Contact forces on a line: energy bounds for AABB and AAABB with masses 3 : 2

Particles on a continuous line, at zero total momentum, have H = Σpᵢ²/2mᵢ − Σgᵢⱼ δ(xᵢ − xⱼ), with ħ = 1, masses m_A = 3 and m_B = 2, and couplings g_AA = −1, g_AB = 3 and g_BB = 0. Like particles are bosons. Bound the bottom E of the spectrum of AABB and AAABB, and test its stability.

Bounds given as decimals are rounded outwards (lower ones down, upper ones up), and decimal values of ε down. Percentages come from the printed numbers.

Pairs. If the kinetic energy is shared out as Σaᵢⱼpᵢⱼ², with pᵢⱼ conjugate to xᵢ − xⱼ, each attractive pair contributes at least −g²/4a. With μ the reduced mass, the naive a = 1/[2μ(N − 1)], for N particles, drops the pairs' overall motion, and Hall and Post's a = (mᵢ + mⱼ)/(2μΣm) does not. Their optimized version also mixes spectators' momenta into each pᵢⱼ (particles are numbered alphabetically). Percentages are gaps to the best upper bound, relative to its size.
For AABB, the attractive pairs AB get a = 5/36 and E ≥ 4 × (−81/5) = −324/5 (175%), or a = 5/24 and E ≥ 4 × (−54/5) = −216/5 (84%). With p₁₃ = (p₁ − p₃)/2 − (1/40)p₂ + (23/160)p₄, the shares can be a = 0.3015, rounded down, and E ≥ −29.86 (27%).
For AAABB, the attractive pairs AB get a = 5/48 and E ≥ 6 × (−108/5) = −648/5 (278%), or a = 25/156 and E ≥ 6 × (−351/25) = −2106/25 (146%). With p₁₄ = (p₁ − p₄)/2 − (23/350)(p₂ + p₃) + (23/350)p₅, the shares can be a = 0.2603, rounded down, and E ≥ −51.87 (51%).

Orderings. Cut space into the orderings of the particles, and split each contact's g into shares y and y′ for the two orderings that meet there. In one ordering, give the particles numbers u that step up by y from left to right. Completing the squares |∂ᵢΨ + 2mᵢuᵢΨ|², with Σmu shifted to 0, absorbs those shares and leaves the energy ε = −2[Σmu² − (Σmu)²/Σm], so E ≥ min ε. One choice is y = g/2. Another is Barta's, 2mᵢuᵢ = −∂ᵢ ln ψ for ψ = exp(−Σκᵢⱼ|xᵢ − xⱼ|) with κ = μg, and then ε is ψ's local energy. Mirror images are counted together.
For AABB, κ = −3/2 (AA), 18/5 (AB) and 0 (BB).
ordering | ε for y = g/2 | 2mu from ψ | its ε
AABB | −33/4 | −57/10, −87/10, 36/5, 36/5 | −879/20
ABAB | −279/5 | −57/10, 0, −3/2, 36/5 | −75/4
ABBA | −27 | −57/10, 0, 0, 57/10 | −10.83
BAAB | −53/4 | −36/5, 3/2, −3/2, 36/5 | −26.67
Halving is limited by ABAB, where u = (0, 3/2, 3, 9/2) and E ≥ −2[72 − 21²/10] = −279/5 (137%). Barta's choice is limited by AABB, and gives E ≥ −879/20 (87%).
For AAABB, κ = −3/2 (AA), 18/5 (AB) and 0 (BB).
ordering | ε for y = g/2 | 2mu from ψ | its ε
AAABB | −111/13 | −21/5, −36/5, −51/5, 54/5, 54/5 | −2181/25
AABAB | −879/13 | −21/5, −36/5, 18/5, −3, 54/5 | −1137/25
AABBA | −411/13 | −21/5, −36/5, 18/5, 18/5, 21/5 | −21
ABAAB | −626/13 | −21/5, −18/5, 0, −3, 54/5 | −921/25
ABABA | −126 | −21/5, −18/5, 0, 18/5, 21/5 | −309/25
BAAAB | −11 | −54/5, 3, 0, −3, 54/5 | −1533/25
Halving is limited by ABABA, where u = (0, 3/2, 3, 9/2, 6) and E ≥ −2[180 − 39²/13] = −126 (268%). Barta's choice is limited by AAABB, and gives E ≥ −2181/25 (154%).

Best shares. Maximizing min ε, with y + y′ ≥ g at each contact, is a convex problem, whose solution is rounded here. The last column compares its multipliers with the orderings' probabilities in the best one-term trial state, each rounded so that they add up to 1. For AABB:
ordering | y | ε | probability
AABB | −0.5, 2.47, 0 | −24.41 | 0.295 / 0.217
ABAB | 1.03, 0.53, 1.58 | −24.38 | 0.353 / 0.391
ABBA | 1.42, 0, 1.42 | −24.20 | 0.151 / 0.202
BAAB | 1.97, −0.5, 1.97 | −24.42 | 0.201 / 0.190
So E ≥ −24.42, and with six decimals in y, E ≥ −24.37 (3.5%, 0.06 s).
For AAABB:
ordering | y | ε | probability
AAABB | −0.5, −0.5, 2.98, 0 | −37.07 | 0.168 / 0.098
AABAB | −0.5, 1.63, 0.02, 1.98 | −36.87 | 0.203 / 0.177
AABBA | −0.5, 2.06, 0, 1.02 | −36.95 | 0.195 / 0.251
ABAAB | 0.44, 1.37, −0.5, 2.36 | −37.06 | 0.219 / 0.230
ABABA | 0.64, 0.94, 0.94, 0.64 | −37.03 | 0.107 / 0.163
BAAAB | 2.56, −0.5, −0.5, 2.56 | −36.95 | 0.108 / 0.081
So E ≥ −37.07, and with six decimals in y, E ≥ −36.99 (7.9%, 0.03 s).

Upper bounds. The state exp(−Σ c × gap between neighbours) is continuous if each rate c depends only on the two groups that the gap separates, and an ordering then has weight Π1/c, as does its mirror image.
For AABB, ψ has c = 57/10 (A|ABB), 36/5 (B|AAB), 72/5 (AA|BB) and 57/10 (AB|AB), and the weighted mean of its unrounded ε gives E ≤ −22.09. Rates (6.8, 7, 13, 7.2) give −23.20, and a sum of six such terms gives −23.54 (2.8 s).
For AAABB, ψ has c = 21/5 (A|AABB), 54/5 (B|AAAB), 57/5 (AA|ABB), 39/5 (AB|AAB) and 108/5 (BB|AAA), and the weighted mean of its ε gives E ≤ −29.83. Rates (6.7, 9.5, 13, 10, 18) give −33.81, and a sum of six such terms gives −34.28 (7.2 s).

Result. The same method bounds the fragments, whose energies are the break-up thresholds. For AABB, −24.37 ≤ E ≤ −23.54. The thresholds obey E(ABB) ≥ −11.28, E(AB) + E(AB) ≥ −10.80, E(AAB) ≥ −10.59 and E(BB) + E(AA) ≥ 0, so AABB is stable by at least 12. For AAABB, −36.99 ≤ E ≤ −34.28. The thresholds obey E(AABB) ≥ −24.37, E(AAB) + E(AB) ≥ −15.99, E(AAAB) ≥ −15.19 and E(ABB) + E(AA) ≥ −11.28, and the rest are no lower than the last, so AAABB is stable by at least 9.9.